Relaxation rate of a birth–death process with pairwise autocatalysis

A count n = 0, 1, 2, … rises by one at rate b(n) = 4 + n + 0.25n(n − 1) (inflow + division + pairwise autocatalysis) and falls by one at rate d(n) = n(n + 1) + 6 min(n, 1) (recombination with an excess partner + service). Bound the generator's gap Δ, with no cut-off on n.

Bounds are rounded outwards (lower ones down, upper ones up), and the constant B in Hardy's inequality is rounded up. Percentages come from the printed bounds.

For any observable f, the differences f(n+1) − f(n) decay under a tridiagonal matrix whose row n is −d(n), a(n) = b(n) + d(n+1), −b(n+1). Constants drop out, so its lowest level is Δ. A positive trial vector with successive ratios v(n) gives Chen's Barta-type bound Δ ≥ inf κ(n), κ = a(n) − d(n)/v(n−1) − b(n+1)v(n).
With v = 1, κ = 1.5n + 1 for n ≥ 1, and runs 7, 2.5, 4, 5.5, 7, 8.5, …. Its least value is at n = 1, so Δ ≥ 5/2.
With v = 8/7, κ = (5n² + 81n + 58)/56 for n ≥ 1, and runs 44/7, 18/7, 30/7, 173/28, 8.25, 10.5, …. Its least value is at n = 1, so Δ ≥ 18/7.

From π(n+1)/π(n) = b(n)/d(n+1), the equilibrium π runs 0.550, 0.275, 0.115, 0.041, 0.014, 0.0041, …, with median 0. Hardy's inequality gives Δ ≥ 1/(4B), where B is the largest product of a tail's probability and the resistance Σ1/(πb) between it and the median. From the unrounded π, the largest is 0.1752 × 1.182 for n ≥ 2. So Δ ≥ 1/(4 × 0.208) ≥ 1.20.

To force κ ≥ x, take p(n) = b(n+1)v(n) from the pivots p(n) = a(n) − x − b(n)d(n)/p(n−1):
n | b | d | a | p at x = 4.8, rounded down | at 5, up
0 | 4 | 0 | 12 | 7.2 | 7
1 | 5 | 8 | 17 | 6.64 | 6.29
2 | 6.5 | 12 | 24.5 | 7.95 | 7.1
3 | 8.5 | 18 | 34.5 | 10.4 | 7.96
4 | 11 | 26 | 47 | 14.7 | 6.08
5 | 14 | 36 | 62 | – | −25.8
As p(4) ≥ b(5), continue with v = 1. Then κ(5 + j) − 4.8 ≥ 1.5j + 3.7 ≥ 0, so Δ ≥ 4.8. The pivot −25.8 shows that a finite block has a level at or below 5, so Δ ≤ 5.

The same two tests, with x optimized:
pivots kept | tail v | Δ ≥ | Δ ≤ | width over the best upper bound | seconds
2 | 8/7 | 4.28 | 7.70 | 70% | 0.03
4 | 1 | 4.75 | 5.37 | 13% | 0.03
6 | 1 | 4.865 | 4.953 | 1.8% | 0.02
7 | 1 | 4.8793 | 4.909 | 0.61% | 0.02
9 | 1 | 4.88493 | 4.8877 | 0.057% | 0.03
11 | 1 | 4.88540 | 4.88564 | 0.0049% | 0.03
13 | 1 | 4.88543 | 4.88546 | <0.001% | 0.04

So 4.88543 ≤ Δ ≤ 4.88546, a width of under 0.001% of the upper bound. Hardy reaches 25% of that bound, and v = 8/7 reaches 53%. The test function n has ⟨b⟩/Var n ≈ 4.91/0.985, about 1.02 times that bound (uncertified).